Raising a 2-RDM bound without knowing the answer: 7 electrons in 7 orbitals of CH₃CH₂···H···CH₂CH=CH₂ with H1 1.79 Å from C2 and 1.13 Å from C9

The reacting complex CH₃CH₂···H···CH₂CH=CH₂, with H1 1.79 Å from C2 and 1.13 Å from C9, in a straight line. Bond lengths in Å: C2–C3 1.52; C2–H5 1.09. We keep 7 electrons in 7 localized ROHF/6-31G orbitals of the doublet, and freeze the other 34. Filled in the mean field: 1 = σ(C2–C3), 2 = σ(H1–C9), 3 = σ(C2–H5). Half filled: 4 = sp(C2). Empty: 5 = σ*(C2–C3), 6 = σ*(C2–H5), 7 = σ*(H1–C9).

H = Σ h_pq E_pq + ½ Σ (pq|rs)(E_pq E_rs − δ_qr E_ps), where E_pq = a_p†a_q + b_p†b_q, and a and b annihilate up and down electrons. Our bounds are for this finite model, defined by these rounded integrals, with h_pq = h_qp, (pq|rs) = (qp|rs) = (rs|pq) and all others zero. Repulsion integrals under 15 were replaced by their mean field. All energies are in millihartree.
h11 = −3042, h22 = −2467, h33 = −3015, h44 = −2686, h55 = −2130, h66 = −2135, h77 = −1645, h12 = −22, h13 = −158, h14 = −78, h15 = −317, h16 = −58, h23 = −24, h24 = −185, h27 = −197, h34 = −84, h35 = −65, h36 = −324, h37 = 15, h45 = 31, h46 = 24, h47 = 193, h56 = 10, h57 = 9, h67 = 10
(11|11) = 680, (11|22) = 219, (11|33) = 398, (11|44) = 442, (11|55) = 619, (11|66) = 410, (11|77) = 239, (22|22) = 650, (22|33) = 222, (22|44) = 310, (22|55) = 214, (22|66) = 217, (22|77) = 619, (33|33) = 685, (33|44) = 449, (33|55) = 410, (33|66) = 633, (33|77) = 243, (44|44) = 549, (44|55) = 443, (44|66) = 449, (44|77) = 336, (55|55) = 613, (55|66) = 420, (55|77) = 236, (66|66) = 635, (66|77) = 240, (77|77) = 635
(13|13) = 15, (14|14) = 33, (15|15) = 149, (16|16) = 20, (24|24) = 33, (27|27) = 151, (34|34) = 38, (35|35) = 21, (36|36) = 155, (45|45) = 29, (46|46) = 30, (47|47) = 40, (56|56) = 22
(11|13) = 16, (11|24) = 47, (11|27) = 27, (11|35) = 33, (11|36) = 91, (11|45) = 24, (11|46) = −30, (11|47) = −68, (22|14) = 23, (22|15) = 26, (22|24) = −62, (22|27) = 34, (22|34) = 25, (22|36) = 25, (22|47) = 56, (33|13) = 20, (33|15) = 94, (33|16) = 29, (33|24) = 48, (33|27) = 28, (33|37) = −15, (33|45) = −30, (33|46) = 28, (33|47) = −69, (44|14) = 32, (44|15) = 102, (44|24) = 57, (44|27) = 40, (44|34) = 33, (44|36) = 101, (44|47) = −74, (44|56) = −16, (55|24) = 47, (55|27) = 25, (55|35) = 25, (55|36) = 97, (55|46) = −24, (55|47) = −70, (66|15) = 101, (66|16) = 21, (66|24) = 48, (66|27) = 26, (66|45) = −24, (66|46) = 17, (66|47) = −71, (77|14) = 25, (77|15) = 35, (77|24) = −46, (77|27) = 49, (77|34) = 27, (77|36) = 35, (77|47) = 49
(13|35) = 15, (14|15) = 21, (14|45) = 20, (15|24) = 15, (15|36) = 41, (15|45) = −18, (15|47) = −26, (16|56) = 19, (24|27) = 32, (24|36) = 15, (24|47) = −28, (27|47) = −23, (34|36) = 23, (34|46) = 19, (35|56) = 18, (36|46) = −21, (36|47) = −26

We want a good lower bound on the energy E of the lowest doublet, and will compare with a trial state only at the end. The variational 2-RDM (two-electron reduced density matrix) lower bound, or bootstrap, is a semidefinite program. Its unknowns are the one- and two-body moments (expectation values), and it minimizes ⟨H⟩ under conditions that the true state meets. The moments that it finds, the minimizer, need not be those of any state. They can be taken real, and averaged over spin rotations. For an open shell, averaging over rotations makes the program smaller but the bound weaker. We start with the sum rules ⟨N⟩ = 7, ⟨E_pq N⟩ = 7⟨E_pq⟩ and ⟨S²⟩ = ¾, and with ⟨O†O⟩ ≥ 0 for every O that removes two electrons (the P condition), adds two (Q) or moves one (G). At each step we try further conditions, going on to larger ones, up to a limit, if none gains much. We shortlist them by their results, and from that list keep the cheapest that gains at least half as much as the best.

For orbital 1, say, α1 = a1†a1, β1 = b1†b1, α1′ = 1 − α1, n1 = E11, m1 = 2 − n1, q1 = n1 − 1, S1 is its spin, and z1, s1 and d1 project on zero, single and double occupation. Numbers are computed in floating point unless they are called proved. Proved bounds are rounded outwards. Unproved energies and gains can be off by 1 in their last digit, as we round them so that they add up. Working uses the printed numbers, an expectation value given without working uses the unrounded moments, and a 0 may be a small number rounded.

Step 1. P, Q and G give −12150.951. We show a few of the moments, rounded, in units of 10⁻⁴.
moment | meaning | minimizer
m3 | holes in σ(C2–H5) | 235
n6 | electrons in σ*(C2–H5) | 231
m1 | holes in σ(C2–C3) | 211
m3n6 | holes in σ(C2–H5) times electrons in σ*(C2–H5) | 448
m1n5 | holes in σ(C2–C3) times electrons in σ*(C2–C3) | 402
m2n7 | holes in σ(H1–C9) times electrons in σ*(H1–C9) | 346
S4·S7 | spin correlation of sp(C2) and σ*(H1–C9) | −24
S3·S4 | spin correlation of σ(C2–H5) and sp(C2) | 13
S4·S6 | spin correlation of sp(C2) and σ*(C2–H5) | 8
E63² | a pair from σ(C2–H5) to σ*(C2–H5) | −1872
E51² | a pair from σ(C2–C3) to σ*(C2–C3) | −1761
E72² | a pair from σ(H1–C9) to σ*(H1–C9) | −1721

Erdahl's T1 condition is ⟨O†O + OO†⟩ ≥ 0 for any sum O of products of three annihilators. The three-body terms cancel. T2 is like T1, but for products of a creator followed by two annihilators. The negative eigenvalues of the whole T1 matrix, over spin orbitals, add up to −1109 in those units, with most weight on products of the orbitals 346 (11%), 145 (10%), 247 (8%) and 135 (5%). Those of T2 add up to −5029, led by 6†15 (3%), 5†36 (3%), 5†45 (3%) and 6†36 (3%).

To find the numbered tests, we scan thousands of simple inequalities at the minimizer, and pick a few that it breaks, favouring short ones with a large estimated gain.

(1) This tests the amplitude for moving an electron from σ(C2–H5) to σ*(C2–H5) with the T2 operators u = a4†a3a6, v = b4†a3b3 and w = b4†a6b6, writing (u,v) for ⟨u†v + vu†⟩.
(u,u) = ⟨α3α4′α6 + α3′α4α6′⟩ = ⟨¼ m3 + ¼ n6 + ¼ m3q4 − ¼ m3n6 − ¼ q4n6 − ⅓ S3·S4 + ⅓ S3·S6 − ⅓ S4·S6⟩ = ¼(235) + ¼(231) + ¼(−15) − ¼(448) − ¼(−19) − ⅓(13) + ⅓(−7) − ⅓(8) ≈ −3.8, which is already impossible
(v,v) = ⟨α3β3β4′ + α3′β3′β4⟩ = ⟨½ − ½ m3 − ½ q4 + z3 + ½ m3q4⟩ = 5000 − ½(235) − ½(16) + 110 + ½(−15) = 4977
(w,w) = ⟨β4′α6β6 + β4α6′β6′⟩ = ⟨½ + ½ q4 − ½ n6 + d6 − ½ q4n6⟩ = 5000 + ½(16) − ½(231) + 110 − ½(−19) = 5012
(u,v) = ⟨a6†b4†b3a4⟩ = ⟨⅙ E63 + ⅙ E63q4 + ⅓ E43E64⟩ = ⅙(17) + ⅙(−8) + ⅓(−825) = −273.5
(u,w) = ⟨−a4†b6†b4a3⟩ = ⟨−⅙ E63 − ⅙ E63q4 − ⅓ E43E64⟩ = −⅙(17) − ⅙(−8) − ⅓(−825) = 273.5
(v,w) = ⟨a6†b6†b3a3⟩ = ⟨½ E63²⟩ = ½(−1872) = −936
For O = 20u + v − w, (O,O) = 400(−3.8) + 4977 + 5012 + 40(−273.5) − 40(273.5) − 2(−936) = −11539, which is impossible.

(2) This tests the amplitude for moving an electron from σ(C2–C3) to σ*(C2–C3) with the T1 operators u = a1b4a5, v = a1b1a4 and w = a4a5b5.
(u,u) = ⟨α1β4α5 + α1′β4′α5′⟩ = ⟨¼ m1 + ¼ n5 − ¼ m1q4 − ¼ m1n5 + ¼ q4n5 − ⅓ S1·S4 + ⅓ S1·S5 − ⅓ S4·S5⟩ = ¼(211) + ¼(208) − ¼(−16) − ¼(402) + ¼(−20) − ⅓(3) + ⅓(−7) − ⅓(−1) = 0.25
(v,v) = ⟨α1β1α4 + α1′β1′α4′⟩ = ⟨½ − ½ m1 + ½ q4 + z1 − ½ m1q4⟩ = 5000 − ½(211) + ½(16) + 99 − ½(−16) = 5009.5
(w,w) = ⟨α4α5β5 + α4′α5′β5′⟩ = ⟨½ − ½ q4 − ½ n5 + d5 + ½ q4n5⟩ = 5000 − ½(16) − ½(208) + 99 + ½(−20) = 4977
(u,v) = ⟨a5†b4†b1a4⟩ = ⟨⅙ E51 + ⅙ E51q4 + ⅓ E41E54⟩ = ⅙(−2) + ⅙(−7) + ⅓(−854) ≈ −286
(u,w) = ⟨−a4†b5†b4a1⟩ = ⟨−⅙ E51 − ⅙ E51q4 − ⅓ E41E54⟩ = −⅙(−2) − ⅙(−7) − ⅓(−854) ≈ 286
(v,w) = ⟨a5†b5†b1a1⟩ = ⟨½ E51²⟩ = ½(−1761) = −880.5
For O = 20u + v − w, (O,O) = 400(0.25) + 5009.5 + 4977 + 40(−286) − 40(286) − 2(−880.5) = −11032.5, which is impossible.

(3) An odd number of electrons in sp(C2) leaves a net spin. With Y = q4 and T = S4 + 2 S7, Y + 2Tz is odd, so its square is at least 1, and averaging over rotations gives 3Y² + 4T² ≥ 3.
⟨Y²⟩ = ⟨1 − s4⟩ = 10000 − 9969 = 31
⟨T²⟩ = ⟨¾ s4 + 3 s7 + 4 S4·S7⟩ = ¾(9969) + 3(4) + 4(−24) ≈ 7393
⟨3Y² + 4T² − 3⟩ = 3(31) + 4(7393) − 30000 = −335, which is impossible.

Braces limit O to some orbitals. Three sets in braces give the orbitals for each of O's three factors. Doublet or quartet limits O to that spin. We can ask that a few orbitals have a positive reduced density matrix, with only the electron numbers and spins that the other orbitals can complete. Its higher moments are new unknowns, shared with any other condition on those orbitals.
A condition's cost is its number of Lagrange multipliers: one for an equation or inequality, and r(r + 1)/2 for each spin block with r rows, which makes 3724 for P, Q and G. Its least eigenvalue is that of its matrix at the current minimizer, in the moments' units, with a row for each distinct product of operators. Its gain is the rise in the bound when we add it and solve again. A density matrix has a row for each allowed state. Higher moments are chosen to make the least eigenvalue as large as possible, even where kept conditions share them.
To search for good orbitals for a type of condition, we estimate the gains of many choices, solve with up to three of the most promising, and list the best. Other candidates may just take the orbitals of a numbered test. In all we solve with 16 conditions, and list 9.
condition | cost | least eigenvalue | gain
(3) alone | 1 | – | 0.033
(1) alone | 1 | – | 0.517
T1 on {1,4,5} | 37 | −46 | 1.031
(3) for every choice of orbitals | 42 | – | 0.033
(2) for every choice of orbitals | 105 | – | 1.457
density matrix of {3,4,6} | 105 | −5.8 | 1.716
T2 on {3,6}†{3,4}{3,4,6} | 157 | −67 | 1.432
quartet T1 on {1,2,3,4,5,7} | 210 | −10 | 0.134
T1 on {3,4,5,6} | 220 | −57 | 1.736
We keep T1 on {1,4,5}, and the bound rises to −12149.920.

Step 2. From here on we mostly pick moments that have changed a lot, or that a test below depends on.
moment | meaning | last minimizer | minimizer
d7 | σ*(H1–C9) doubly occupied | 87 | 90
q4 | excess electrons in sp(C2) | 16 | 34
S1·S4 | spin correlation of σ(C2–C3) and sp(C2) | 3 | −10
S2·S7 | spin correlation of σ(H1–C9) and σ*(H1–C9) | 2 | 4
E31 | an electron from σ(C2–C3) to σ(C2–H5) | 34 | 56

The negative eigenvalues of T1 add up to −1122, led by 346 (12%), 247 (9%), 136 (7%) and 145 (6%). Those of T2 add up to −4629, led by 6†46 (3%), 5†36 (3%), 6†15 (3%) and 7†47 (3%).

(4) W = S4·S7 − 2 S1·S7 vanishes unless σ*(H1–C9) has an unpaired electron. If only orbital 4 has one too, W ≥ −¾, and if only 1 has, W ≥ −½. If both have, W is −¼ in the quartet and ¼ ± ½√7 in the doublets. So, rounding down, W ≥ −(9/8) s7.
⟨(9/8) s7 + S4·S7 − 2 S1·S7⟩ = (9/8)(5) + (−28) − 2(2) ≈ −26.4, which is impossible.

(5) The spin of σ(H1–C9) can couple to σ*(H1–C9) only while that holds one electron, and S2·S7 is −¾ in a singlet and ¼ in a triplet. So S2·S7 ≤ ¼ s7.
⟨¼ s7 − S2·S7⟩ = ¼(5) − 4 = −2.75, which is impossible.

We solve with 14 conditions, and list 9.
condition | cost | least eigenvalue | gain
density matrix of {2,7} | 15 | −1.7 | 0.120
(5) for every choice of orbitals | 42 | – | 0.095
density matrix of {1,4,7} | 105 | −1.2 | 0.168
(4) for every choice of orbitals | 210 | – | 0.092
quartet T2 on {3,4,6,7} | 300 | −24 | 0.960
density matrices of {1,3,5}, {1,4,5}, {2,4,7} and {3,4,6} | 420 | −5.6 | 3.205
T2 on {3,4,5,6}†{3,4}{3,6} | 484 | −65 | 1.582
quartet T1 | 630 | −15 | 0.417
density matrix of {3,4,5,6} | 943 | −1.5 | 2.380
We keep the density matrices of {1,3,5}, {1,4,5}, {2,4,7} and {3,4,6}, and the bound rises to −12146.715.

Step 3.
moment | meaning | last minimizer | minimizer
m1n6 | holes in σ(C2–C3) times electrons in σ*(C2–H5) | 101 | 81
S3·S4 | spin correlation of σ(C2–H5) and sp(C2) | 16 | −7
S4·S7 | spin correlation of sp(C2) and σ*(H1–C9) | −28 | −10
S5·S6 | spin correlation of σ*(C2–C3) and σ*(C2–H5) | 0 | 14
E43 | an electron from σ(C2–H5) to sp(C2) | −23 | −1

The negative eigenvalues of T1 add up to −947, led by 346 (8%), 145 (8%), 247 (7%) and 136 (6%). Those of T2 add up to −3634, led by 4†36 (3%), 3†15 (3%), 4†15 (3%) and 6†15 (3%).

(6) This tests the amplitude for moving a pair from σ*(C2–C3) to σ*(C2–H5) with the T2 operators u = a6†a1a5, v = b6†a1b5 and w = b5†a1b6.
(u,u) = ⟨α1α5α6′ + α1′α5′α6⟩ = ⟨½ n5 − ¼ m1n5 + ¼ m1n6 − ¼ n5n6 + ⅓ S1·S5 − ⅓ S1·S6 − ⅓ S5·S6⟩ = ½(197) − ¼(344) + ¼(81) − ¼(82) + ⅓(−12) − ⅓(9) − ⅓(14) ≈ 0.6
(v,v) = ⟨α1β5β6′ + α1′β5′β6⟩ = ⟨½ n5 − ¼ m1n5 + ¼ m1n6 − ¼ n5n6 − ⅓ S1·S5 + ⅓ S1·S6 − ⅓ S5·S6⟩ = ½(197) − ¼(344) + ¼(81) − ¼(82) − ⅓(−12) + ⅓(9) − ⅓(14) ≈ 14.6
(w,w) = ⟨α1β5′β6 + α1′β5β6′⟩ = ⟨½ n6 + ¼ m1n5 − ¼ m1n6 − ¼ n5n6 + ⅓ S1·S5 − ⅓ S1·S6 − ⅓ S5·S6⟩ = ½(210) + ¼(344) − ¼(81) − ¼(82) + ⅓(−12) − ⅓(9) − ⅓(14) ≈ 139
(u,v) = ⟨a5†b6†b5a6⟩ = ⟨−⅔ S5·S6⟩ = −⅔(14) ≈ −9.3
(u,w) = ⟨a6†b6†b5a5⟩ = ⟨½ E65²⟩ = ½(51) = 25.5
(v,w) = 0
For O = 6u + 2v − w, (O,O) = 36(0.6) + 4(14.6) + 139 + 24(−9.3) − 12(25.5) − 4(0) ≈ −310, which is impossible.

(7) This tests the amplitude for moving an electron from sp(C2) to σ*(C2–H5) with the T1 operators u = a1a5b6, v = a1b4a5, w = a1b5a6 and x = b1a5a6.
(u,u) = ⟨α1α5β6 + α1′α5′β6′⟩ = ⟨½ m1 − ¼ m1n5 − ¼ m1n6 + ¼ n5n6 + ⅓ S1·S5 − ⅓ S1·S6 − ⅓ S5·S6⟩ = 3
(v,v) = ⟨α1β4α5 + α1′β4′α5′⟩ = ⟨¼ m1 + ¼ n5 − ¼ m1q4 − ¼ m1n5 + ¼ q4n5 − ⅓ S1·S4 + ⅓ S1·S5 − ⅓ S4·S5⟩ = 11
(w,w) = ⟨α1β5α6 + α1′β5′α6′⟩ = ⟨½ m1 − ¼ m1n5 − ¼ m1n6 + ¼ n5n6 − ⅓ S1·S5 + ⅓ S1·S6 − ⅓ S5·S6⟩ = 17
(x,x) = ⟨β1α5α6 + β1′α5′α6′⟩ = ⟨½ m1 − ¼ m1n5 − ¼ m1n6 + ¼ n5n6 − ⅓ S1·S5 − ⅓ S1·S6 + ⅓ S5·S6⟩ = 20
(u,v) = ⟨b6†b4α1′ − b6†b4α5⟩ = ⟨⅓ E64m1 − ⅓ E64n5 − ⅙ E61E14 − ⅙ E54E65⟩ = −10
(u,w) = ⟨−a5†b6†b5a6⟩ = ⟨⅔ S5·S6⟩ = 9
(u,x) = ⟨−a1†b6†b1a6⟩ = ⟨⅔ S1·S6⟩ = 6
(v,w) = ⟨a6†b5†b4a5⟩ = ⟨⅙ E64n5 + ⅓ E54E65⟩ = 6
(v,x) = ⟨a6†b1†b4a1⟩ = ⟨−⅙ E64m1 + ⅓ E61E14⟩ = 5
(w,x) = ⟨−a1†b5†b1a5⟩ = ⟨⅔ S1·S5⟩ = −8
For O = 3u + 2v − 2w − x, (O,O) = 9(3) + 4(11) + 4(17) + 20 + 12(−10) − 12(9) − 6(6) − 8(6) − 4(5) + 4(−8) = −205, which is impossible.

T2′ extends T2 by letting each of its two squares add its own single annihilators, on any of the same orbitals, to O.
We solve with 29 conditions, and list 12. From a long list like this one we also drop some at random, but never the best of all.
condition | cost | least eigenvalue | gain
(7) alone | 1 | – | 0.021
(6) with any coefficients | 6 | −7.9 | 0.023
T2 on {4,5,6}†{1,3}{5,6} | 378 | −18 | 0.122
density matrices of {1,3,4}, {1,5,6}, {3,5,6} and {4,5,6} | 420 | −2.4 | 0.278
density matrix of {3,4,5,6} | 943 | −0.75 | 0.512
density matrix of {1,4,5,6} | 943 | −0.75 | 0.468
density matrices of {1,4,5,6} and {3,4,5,6} | 1886 | −0.80 | 0.732
T1 on {1,2,3,4,5,6} | 2695 | −37 | 0.904
quartet T2 on {1,3,4,5,6}†{1,3,4,5,6}{2,3,4,5,6} | 2850 | −21 | 0.532
T2′ on {3,4,5,6} | 2928 | −35 | 0.326
all of T1 | 6958 | −42 | 1.419
T2′ on {1,3,4,5,6}†{3,4,5}{1,3,4,5,6} | 7705 | −63 | 0.927
We keep the density matrices of {1,4,5,6} and {3,4,5,6}, and the bound rises to −12145.983.

Step 4.
moment | meaning | last minimizer | minimizer
m1n6 | holes in σ(C2–C3) times electrons in σ*(C2–H5) | 81 | 38
n5n6 | electrons in σ*(C2–C3) times electrons in σ*(C2–H5) | 82 | 32
S5·S6 | spin correlation of σ*(C2–C3) and σ*(C2–H5) | 14 | −1
E65² | a pair from σ*(C2–C3) to σ*(C2–H5) | 51 | 33
E13E65 | electrons from σ(C2–H5) to σ(C2–C3) and from σ*(C2–C3) to σ*(C2–H5) | −66 | −61

The negative eigenvalues of T1 add up to −594, led by 346 (10%), 247 (9%), 145 (9%) and 267 (5%). Those of T2 add up to −2158, led by 3†34 (4%), 4†27 (4%), 4†36 (3%) and 1†14 (3%).

We solve with 6 conditions, and list 3.
condition | cost | least eigenvalue | gain
density matrix of {1,3,4,6} | 943 | −0.68 | 0.335
quartet T2 on {1,3,4,5,6} | 1275 | −14 | 0.164
all of T1 | 6958 | −31 | 0.816
We keep all of T1, and the bound rises to −12145.167.

Step 5.
moment | meaning | last minimizer | minimizer
m3n7 | holes in σ(C2–H5) times electrons in σ*(H1–C9) | 72 | 30
n6n7 | electrons in σ*(C2–H5) times electrons in σ*(H1–C9) | 69 | 29
S1·S3 | spin correlation of σ(C2–C3) and σ(C2–H5) | −12 | −3
E42E72 | electrons from σ(H1–C9) to sp(C2) and from σ(H1–C9) to σ*(H1–C9) | −230 | −270
E63E15 | electrons from σ(C2–H5) to σ*(C2–H5) and from σ*(C2–C3) to σ(C2–C3) | 136 | 126

The negative eigenvalues of T2 add up to −136, led by 4†27 (15%), 7†47 (13%), 6†36 (5%) and 5†15 (5%).

condition | cost | least eigenvalue | gain
density matrices of {1,2,3}, {1,2,4}, {1,2,5} and {1,2,6} | 420 | 0.15 | 0.000
density matrix of {1,3,4,6} | 943 | −0.04 | 0.090
T2 on {2,4,5,6,7}†{2,7}{1,2,3,4,7} | 3870 | −5.3 | 0.245
T2 on {1,2,3,4,7}†{2,7}{2,4,5,6,7} | 3870 | −5.0 | 0.213
T2′ on {2,4,5,6,7}†{1,2,4}{2,3,4} | 4035 | −6.3 | 0.397
We keep T2 on {2,4,5,6,7}†{2,7}{1,2,3,4,7}, and the bound rises to −12144.922.

We stop here, as the conditions' gains have become small next to their total so far.

How much is still missing? The bound has risen by 6.029, while the sum of T2's negative eigenvalues, in units of 10⁻⁴, has gone from −5029 to −117. But that sum can't see what T2 itself misses, so a small one doesn't mean a small gap. To know, we need an upper bound.
A configuration lists the number of electrons in each orbital. The upper bound comes from a trial state, here the lowest doublet eigenvector, at −12144.204. Its main configurations, with their weights rounded down, are 2221000 96.9%, 2201020 0.75%, 2021002 0.68%, 0221200 0.66%, 2121001 0.18%, 1221100 0.11%. So the gap was 6.747 and is now 0.718, with 89% of it closed.

These five additions cost 13171. Leaving out each addition in turn would lose 0.000, 0.174, 0.125, 0.519 and 0.245. So T1 on {1,4,5} could now be dropped. For comparison, P, Q and G would leave 1.632 with all of T1 at a cost of 6958, or 0.119 with all of T2′ at a cost of 74781.

For the member of the multiplet with Sz = S, which S₊ annihilates, instead of the average over rotations, P, Q and G alone would cost 10675 and leave an energy gap of 2.256.

For the conditions that we kept, the Lagrange multipliers write H as a constant plus terms with nonnegative expectation values (a sum-of-squares certificate, too long to print). Rounding them and the trial state, checking in exact arithmetic and rounding the result outwards proves −12144.923 ≤ E ≤ −12144.203.
Evaluating the certificate in the trial state shows where the remaining gap is, rounded so as to add up: 0.011 in P, 0.034 in Q, 0.235 in G, 0.097 in the density matrices of {1,3,5}, {1,4,5}, {2,4,7} and {3,4,6}, 0.046 in the density matrices of {1,4,5,6} and {3,4,5,6}, 0.182 in all of T1 and 0.113 in T2 on {2,4,5,6,7}†{2,7}{1,2,3,4,7}. The other condition has under 0.001.